Whole electrons as constraints: CO⁻ as its bond stretches, (9e, 7o)

The bond length is set to r = 1.22, 2.4, 3 and 3.9 Å. At each point H is the Coulomb Hamiltonian of 9 electrons in the 7 active orbitals of a ²B₁ CASSCF/cc-pVDZ solution, with 3 inner orbitals (3 a₁) kept full. This finite model is defined by its integrals in double precision, and its lower bounds say nothing about the continuum.

The active orbitals are rotated to diagonalize their Löwdin population on one side of the bond, A (C), assigned to A if that exceeds ½, and made natural within each side. At 3.9 Å, A has orbitals 1, 2, 3 and 4 of these (C2v labels):
1 (a₁): C 2sσ
2 (b₁): C 2pπ
3 (b₂): C 2pπ
4 (a₁): C 2pσ
5 (b₁): O 2pπ
6 (a₁): O 2pσ
7 (b₂): O 2pπ

E(r) is H's lowest doublet eigenvalue, in millihartree (mEh) from −112.717 hartree, and the stretching energy is E(3.9 Å) − E(1.22 Å). Do the density-matrix lower bounds share out fractions of an electron, and what does it buy to forbid that?

Energy bounds are rounded outwards (lower ones down, upper ones up). The gaps and percentages that follow come from the printed numbers.

⟨H⟩ is linear in the one- and two-electron density matrices (the moments), so its minimum under conditions that every state obeys is a lower bound, here certified in interval arithmetic. The minimizing moments are called the optimum. With annihilators a, occupations n = a†a and their total N, ⟨B†B⟩ ≥ 0 for any linear combination B of monomials aa (D), a†a† (Q) or a†a (G). For aaa (T1) or a†aa (T2), the three-electron terms cancel in ⟨B†B + BB†⟩ ≥ 0. With S_z = S = 1/2, the sum rules are ⟨X(N↑ − 5)⟩ = ⟨X(N↓ − 4)⟩ = ⟨XS₊⟩ = 0 for X = 1 or a†a.

A count K, meaning a sum of occupations with integer coefficients, has integer eigenvalues, so ⟨(K − j)(K − j − 1)⟩ ≥ 0 for every whole j. This cut is linear in the moments. It says that if ⟨K⟩ has the fractional part f, then K's variance is at least f(1 − f), where G only asks for 0.

Full CI gives a numerically exact trial state Ψ, and a stretching energy of 248.662 mEh. Each lower bound below is followed by its gap to the trial energy, as a share of that. N_A counts the active electrons on A, and is listed by its mean and variance (rounded and uncertified). A ! marks a variance that no state could have.
r | E ≤ | N_A in Ψ | E ≥ by DQG | its N_A | E ≥ by DQG+T1+T2 | its N_A
1.22 Å | −0.216 | 4.636, 0.672 | −4.97 (1.9%) | 4.639, 0.656 | −0.468 (0.10%) | 4.636, 0.670
2.4 Å | 210.68 | 4.679, 0.241 | 186.4 (9.8%) | 4.616, 0.148 ! | 202.56 (3.3%) | 4.643, 0.173 !
3 Å | 238.75 | 4.902, 0.093 | 210.8 (11%) | 4.708, 0.046 ! | 219.80 (7.6%) | 4.724, 0.041 !
3.9 Å | 248.446 | 4.993, 0.007 | 215.9 (13%) | 4.723, 0.003 ! | 220.2 (11%) | 4.723, 0.003 !
So at 3.9 Å, DQG and DQG+T1+T2 share the charge between the sides as no state or mixture of states could.

At 3.9 Å, Ψ has the leading weights |2111211⟩ 0.993, |2110221⟩ 0.0066 (digits are occupations), and the mean occupations 2.00, 1.00, 1.00, 0.99, 2.00, 1.01, 1.00. The DQG optimum has 1.99, 0.96, 0.96, 0.82, 2.00, 1.14, 1.13. A search over coefficients 0 and ±1 now adds, at first one at a time, cuts that are violated by over 0.001 (n with no arrow counts both spins). Each line describes the optimum under the cuts above it, only the first few are shown, and a sum marked ≈ was taken before rounding. From DQG, each line's cut is the best of up to six tried, except an opening one for N_A.

From DQG, where E ≥ 215.9:
K = N_A = n₁ + n₂ + n₃ + n₄ has the mean 1.986 + 0.964 + 0.956 + 0.817 ≈ 4.723 and, from its terms' variances and covariances, the variance 0.029 + 0.035 + 0.042 + 0.151 + 2(−0.006 − 0.007 − 0.013 + 0.034 − 0.064 − 0.071) ≈ 0.003, below 0.723×0.277 = 0.200 (in Ψ, 4.993 and 0.007). Imposing ⟨(K − 4)(K − 5)⟩ ≥ 0 gives E ≥ 247.997, with 99% of the gap closed.
K = n₂ + n₃ + n₇ − n₄↓ − n₆ has the mean 1.7656 and the variance 0.1743, below 0.7656×0.2344 = 0.1795 (in Ψ, 1.7692 and 0.1778). Imposing ⟨(K − 1)(K − 2)⟩ ≥ 0 gains next to nothing.

From DQG+T1+T2, where E ≥ 220.2:
K = N_A = n₁ + n₂ + n₃ + n₄ has the mean 4.723 and the variance 0.003, below 0.723×0.277 = 0.200 (in Ψ, 4.993 and 0.007). Imposing ⟨(K − 4)(K − 5)⟩ ≥ 0 gives E ≥ 248.332, with 99.6% of the gap closed.

At 2.4 Å, the orbitals are 1 [C 2sσ, a₁], 2 [C 2pπ, b₁], 3 [C 2pπ, b₂], 4 [C 2pσ, a₁], 5 [O 2pπ, b₁], 6 [O 2pσ, a₁] and 7 [O 2pπ, b₂], with the first 4 on A. Ψ has the leading weights |2111211⟩ 0.643, |2110221⟩ 0.295, |2101212⟩ 0.025, |2112201⟩ 0.0071, and the mean occupations 1.99, 1.01, 0.97, 0.71, 1.99, 1.30, 1.03. The DQG optimum has 1.98, 0.99, 0.95, 0.70, 1.86, 1.32, 1.21.

From DQG, where E ≥ 186.4:
K = N_A = n₁ + n₂ + n₃ + n₄ has the mean 1.978 + 0.993 + 0.946 + 0.700 ≈ 4.616 and, from its terms' variances and covariances, the variance 0.043 + 0.030 + 0.075 + 0.241 + 2(−0.010 − 0.013 − 0.020 + 0.006 − 0.025 − 0.059) ≈ 0.148, below 0.616×0.384 = 0.237 (in Ψ, 4.679 and 0.241). Imposing ⟨(K − 4)(K − 5)⟩ ≥ 0 gives E ≥ 194.50, with 33% of the gap closed.
K = n₃ + n₇ has the mean 2.144 and the variance 0.095, below 0.144×0.856 = 0.123 (in Ψ, 2.001 and 0.004). Imposing ⟨(K − 2)(K − 3)⟩ ≥ 0 gives E ≥ 194.64, with 34% of the gap closed so far.
K = n₂ + n₅↓ has the mean 1.936 and the variance 0.045, below 0.936×0.064 = 0.060 (in Ψ, 2.000 and 0.001). Imposing ⟨(K − 1)(K − 2)⟩ ≥ 0 gives E ≥ 194.69, with 34% of the gap closed so far.

From DQG+T1+T2, where E ≥ 202.56:
K = N_A = n₁ + n₂ + n₃ + n₄ has the mean 4.643 and the variance 0.173, below 0.643×0.357 = 0.230 (in Ψ, 4.679 and 0.241). Imposing ⟨(K − 4)(K − 5)⟩ ≥ 0 gives E ≥ 204.94, with 29% of the gap closed.
K = n₃ + n₇ has the mean 2.0903 and the variance 0.0790, below 0.0903×0.9097 = 0.0821 (in Ψ, 2.0014 and 0.0040). Imposing ⟨(K − 2)(K − 3)⟩ ≥ 0 gains next to nothing.

The lower bounds after up to 20 such cuts each (at most 12 a round), with the share of each gap that the cut for N_A alone closes, and that all of them close (– if the search found none violated by over 0.001 at the start, or there was no gap):
r | DQG and cuts | N_A alone | all cuts | DQG+T1+T2 and cuts | N_A alone | all cuts
1.22 Å | −4.95 (1.9%) | – | 0.4% | −0.468 (0.10%) | – | –
2.4 Å | 194.81 (6.4%) | 33% (E ≥ 194.50) | 35% | 204.95 (2.3%) | 29% (E ≥ 204.94) | 29%
3 Å | 232.71 (2.4%) | 78% (E ≥ 232.68) | 78% | 236.71 (0.82%) | 89% (E ≥ 236.71) | 89%
3.9 Å | 247.998 (0.18%) | 99% (E ≥ 247.997) | 99% | 248.332 (0.046%) | 99.6% (E ≥ 248.332) | 99.6%

At 3.9 Å, DQG with cuts (26 s, the whole search included) is tighter than DQG+T1+T2 without (7.0 s). In this orbital space the stretching energy is at least 215.9 − (−0.216) = 216.116 mEh by DQG, and at least 248.332 − (−0.216) = 248.548 by DQG+T1+T2 and cuts.